27 free fermions in a floor plan of nine rectangles

A B C ·
D E · ·
F G H I

The lettered columns are 1, 2, 2 and 2 wide, and the rows, from the top, 2, 2 and 2 high. Spinless fermions fill the lowest 27 levels λₙ of the continuum −∇² in their union, which has hard walls. Bound each level and the total energy. Which particle numbers close a shell?

Bounds, including those on the gaps between levels, are rounded outwards (lower ones down, upper ones up). Gaps and percentages come from the printed bounds.

With area 30, the Li–Yau bound on the sum is 2π×27²/30 ≥ 152.6. Cutting the region into rectangles, and freeing each side that isn't entirely wall, lowers every level. A rectangle's levels are π² times the sum of (half-waves/length)² along x and y:

piece | size | hard on | levels/π²
ABDEFG | 3×6 | left, bottom, top | (1/6)² + (1/6)² = 1/18; (1/6)² + (1/3)² = 5/36; (1/6)² + (1/2)² = 5/18; (1/2)² + (1/6)² = 5/18; (1/2)² + (1/3)² = 13/36; (1/6)² + (2/3)² = 17/36; (1/2)² + (1/2)² = 1/2; (1/2)² + (2/3)² = 25/36; (1/6)² + (5/6)² = 13/18; (5/6)² + (1/6)² = 13/18; (5/6)² + (1/3)² = 29/36; (1/2)² + (5/6)² = 17/18; (5/6)² + (1/2)² = 17/18; (1/6)² + 1 = 37/36; (5/6)² + (2/3)² = 41/36; (1/2)² + 1 = 5/4; (1/6)² + (7/6)² = 25/18; (5/6)² + (5/6)² = 25/18; (7/6)² + (1/6)² = 25/18; too high: (7/6)² + (1/3)² = 53/36
C | 2×2 | right, bottom, top | (1/4)² + (1/2)² = 5/16; (3/4)² + (1/2)² = 13/16; (1/4)² + 1 = 17/16; too high: (3/4)² + 1 = 25/16
HI | 4×2 | right, bottom, top | (1/8)² + (1/2)² = 17/64; (3/8)² + (1/2)² = 25/64; (5/8)² + (1/2)² = 41/64; (1/8)² + 1 = 65/64; (7/8)² + (1/2)² = 65/64; (3/8)² + 1 = 73/64; too high: (5/8)² + 1 = 89/64

Hard partitions raise every level:

piece | size | levels/π²
ABDEFG | 3×6 | (1/3)² + (1/6)² = 5/36; (1/3)² + (1/3)² = 2/9; (1/3)² + (1/2)² = 13/36; (2/3)² + (1/6)² = 17/36; (1/3)² + (2/3)² = 5/9; (2/3)² + (1/3)² = 5/9; (2/3)² + (1/2)² = 25/36; (1/3)² + (5/6)² = 29/36; (2/3)² + (2/3)² = 8/9; 1 + (1/6)² = 37/36; (1/3)² + 1 = 10/9; 1 + (1/3)² = 10/9; (2/3)² + (5/6)² = 41/36; 1 + (1/2)² = 5/4; (2/3)² + 1 = 13/9; 1 + (2/3)² = 13/9; (1/3)² + (7/6)² = 53/36; too high: 1 + (5/6)² = 61/36
C | 2×2 | (1/2)² + (1/2)² = 1/2; (1/2)² + 1 = 5/4; 1 + (1/2)² = 5/4; too high: 1 + 1 = 2
HI | 4×2 | (1/4)² + (1/2)² = 5/16; (1/2)² + (1/2)² = 1/2; (3/4)² + (1/2)² = 13/16; (1/4)² + 1 = 17/16; (1/2)² + 1 = 5/4; 1 + (1/2)² = 5/4; (3/4)² + 1 = 25/16; too high: (5/4)² + (1/2)² = 29/16

Crouzeix–Raviart levels μₙ on triangles of diameter at most h give 1/λₙ ≤ 1/μₙ + (0.1893h)² (Liu). This proves λ₃₁ ≥ 16.5, which lets the Lehmann–Goerisch method turn 30 piecewise polynomial Ritz functions into lower bounds. Level by level, there are four lower bounds and two upper ones:

n | ≥ cut | ≥ enclosing 7×6 box | ≥ Liu | ≥ Lehmann | ≤ Ritz | ≤ partitioned
1 | 0.54 | 0.47 | 1.26 | 1.26949 | 1.26950 | 1.38
2 | 1.37 | 1.07 | 1.89 | 1.90229 | 1.90230 | 2.20
3 | 2.62 | 1.29 | 2.75 | 2.76599 | 2.76600 | 3.09
4 | 2.74 | 1.90 | 3.11 | 3.12470 | 3.12471 | 3.57
5 | 2.74 | 2.08 | 3.63 | 3.65066 | 3.65067 | 4.67
6 | 3.08 | 2.66 | 3.95 | 3.97765 | 3.97766 | 4.94
7 | 3.56 | 2.90 | 4.69 | 4.71774 | 4.71775 | 4.94
8 | 3.85 | 3.27 | 5.14 | 5.17354 | 5.17355 | 5.49
9 | 4.66 | 3.49 | 5.38 | 5.41438 | 5.41439 | 5.49
10 | 4.93 | 4.28 | 6.02 | 6.06161 | 6.06162 | 6.86
11 | 6.32 | 4.31 | 7.02 | 7.07938 | 7.07939 | 7.96
12 | 6.85 | 4.58 | 7.70 | 7.76840 | 7.76843 | 8.02
13 | 7.12 | 5.19 | 7.94 | 8.01818 | 8.01820 | 8.78
14 | 7.12 | 5.30 | 8.63 | 8.72928 | 8.72931 | 10.15
15 | 7.95 | 5.69 | 9.18 | 9.28119 | 9.28123 | 10.49
16 | 8.01 | 6.13 | 9.78 | 9.89930 | 9.89936 | 10.97
17 | 9.32 | 6.19 | 10.19 | 10.28947 | 10.28953 | 10.97
18 | 9.32 | 7.05 | 10.56 | 10.66714 | 10.66723 | 11.25
19 | 10.02 | 7.50 | 10.70 | 10.82176 | 10.82183 | 12.34
20 | 10.02 | 7.52 | 11.16 | 11.29929 | 11.29940 | 12.34
21 | 10.14 | 7.60 | 11.57 | 11.70506 | 11.70516 | 12.34
22 | 10.48 | 7.65 | 11.78 | 11.92802 | 11.92813 | 12.34
23 | 11.24 | 8.34 | 12.18 | 12.33695 | 12.33703 | 12.34
24 | 11.25 | 8.66 | 12.97 | 13.16086 | 13.16112 | 14.26
25 | 12.33 | 9.42 | 13.70 | 13.89829 | 13.89875 | 14.26
26 | 13.70 | 9.71 | 13.85 | 14.05745 | 14.05810 | 14.54
27 | 13.70 | 10.07 | 14.41 | 14.62404 | 14.62549 | 15.43

Below, bracketing sums the cut and partitioned columns, and the finer Liu row and the last row sum theirs. The other rows are separate runs. Rows with a polynomial degree use Lehmann–Goerisch and Ritz, on meshes that are plain or graded towards the re-entrant corners. Liu's totals are compared with the last upper bound.

method | size | total ≥ | total ≤ | gap/upper | time
bracketing | 3 and 3 pieces | 194 | 242 | 20% | –
Liu, h = 0.56 | 654 edges | 191.6 | – | 14% | 0.1 s
Liu, h = 0.14 | 10824 edges | 221.1 | – | 1.1% | 2.7 s
degree 2 | 199 functions | no bound, as Ritz value 30 is 17.41 | 231.3 | – | 20 ms
degree 3 | 469 functions | 219.9 | 224.4 | 2.0% | 70 ms
degree 3, graded | 673 functions | 220.8 | 224.2 | 1.5% | 90 ms
degree 5, graded | 2511 functions | 223.6221 | 223.6259 | 0.0017% | 0.3 s

With λ₂₈ ≥ 15.09264, the lower bounds' mean spacing is 0.512. The widest proved gaps follow ten particles (at least 1.01, or 2.0 spacings), two particles (at least 0.863, or 1.7 spacings) and 23 particles (at least 0.823, or 1.6 spacings). Even the narrowest, after 18 particles, is at least 0.15, so all 27 levels are simple.